A particle in a hexomino

A · ·
B C D
E F ·

A to F are unit squares. Bound the lowest eigenvalue λ of the continuum −∇² in the lettered region, with ψ = 0 on its walls. Where is the coarse lower bound's slack?

Bounds are rounded outwards (lower ones down, upper ones up). Gaps come from the printed bounds.

Enlarging the region lowers λ, so the enclosing 3×3 box gives λ ≥ π²(1/9 + 1/9) ≥ 2.193. Rounding it into a disc of the same area 6 also lowers it (Faber–Krahn), so λ ≥ 2.4048²π/6 ≥ 3.028. Along a wall-to-wall chord of length ℓ, the kinetic energy is at least π²/ℓ² per unit probability. Summed over the axis-parallel chords through a point, 1/ℓ² is 1/9 + 1/9 = 2/9 in B; 1/9 + 1/4 = 13/36 in C and E; 1/4 + 1/4 = 1/2 in F; 1/9 + 1 = 10/9 in A and D. So λ ≥ 2π²/9 ≥ 2.193.

The inscribed 2×2 rectangle BCEF gives λ ≤ π²/2 ≤ 4.935. A better trial state mixes the normalized ground states of three rectangles, each extended by zero: u₁ on BCEF (2×2, level 4.935), u₂ on ABE (1×3, level 10.97) and u₃ on BCD (3×1, level 10.97). Where they overlap, (∫uᵢuⱼ, ∫∇uᵢ·∇uⱼ) is (0.486, 1.74) for u₁u₂ and u₁u₃; (0.256, 0.563) for u₂u₃. These are rounded to the safe side, and ψ = 10u₁ + u₂ + u₃ has ∫ψ² ≥ 121.952 and ∫|∇ψ|² ≤ 586.166, so λ ≤ 4.807.

Hersch's method gives each shared edge its own number p, and adds p∫ψ² over that edge to the energy on one side and −p∫ψ² on the other, which changes nothing in total. Each square then separates into intervals with these Robin coefficients at their ends (∞ at walls), and λ is at least the lowest square's level. The table gives each interval's two coefficients and its ground state, with rounded constants and coordinates measured within the square, and adds up the exact levels, each rounded down.

square | x ends: ground state | y ends: ground state | level ≥
A | (∞, ∞): sin(πx) | (−2.4, ∞): sinh(2.36(1−y)) | 9.86 − 5.56 = 4.30
B | (∞, 0.1): sin(1.63x) | (0.2, 2.4): sin(1.25(1−y) + 0.48) | 2.66 + 1.56 = 4.22
C | (−0.1, 2.4): sin(1.06(1−x) + 0.42) | (0.4, ∞): sin(1.79(1−y)) | 1.12 + 3.20 = 4.32
D | (−2.4, ∞): sinh(2.36(1−x)) | (∞, ∞): sin(πy) | −5.56 + 9.86 = 4.30
E | (∞, −0.1): sin(1.50x) | (∞, −0.2): sin(1.43y) | 2.26 + 2.05 = 4.31
F | (0.1, ∞): sin(1.63(1−x)) | (∞, −0.4): sin(1.26y) | 2.66 + 1.59 = 4.25

Hence λ ≥ 4.22, set by B. Subdividing tightens this. Each row below uses the optimal p on its grid for the lower bound, and Rayleigh–Ritz with piecewise biquadratic functions for the upper one. Graded parts grow as 1:3:5:… from both ends.

parts per side | numbers p | functions | lower | upper | gap/upper | time
1 | 6 | 13 | 4.28 | 4.58 | 6.6% | 7 ms
2 equal | 36 | 73 | 4.36 | 4.52 | 3.5% | 10 ms
4 equal | 168 | 337 | 4.426 | 4.501 | 1.7% | 20 ms
8 equal | 720 | 1441 | 4.461 | 4.496 | 0.78% | 70 ms
8 graded | 720 | 1441 | 4.476 | 4.493 | 0.38% | 70 ms
16 graded | 2976 | 5953 | 4.4870 | 4.4916 | 0.10% | 0.4 s

The certificate's 4.22 closes 81% of the gap between Faber–Krahn's 3.028 and the upper bound 4.4916.

With undivided squares, the best p makes all 6 levels equal, and their Lagrange multipliers act as probabilities. On the best trial state the 6 inequalities have a total slack of 4.4916 − 4.28 ≈ 0.21. The shares, uncertified, are:

square | multiplier | trial probability | slack
C | 30.6% | 29.1% | 39.5%
B | 27.2% | 27.4% | 42.2%
F | 21.1% | 21.7% | 6.5%
E | 18.1% | 20.2% | 1.0%
D | 1.5% | 0.8% | 5.2%
A | 1.5% | 0.8% | 5.6%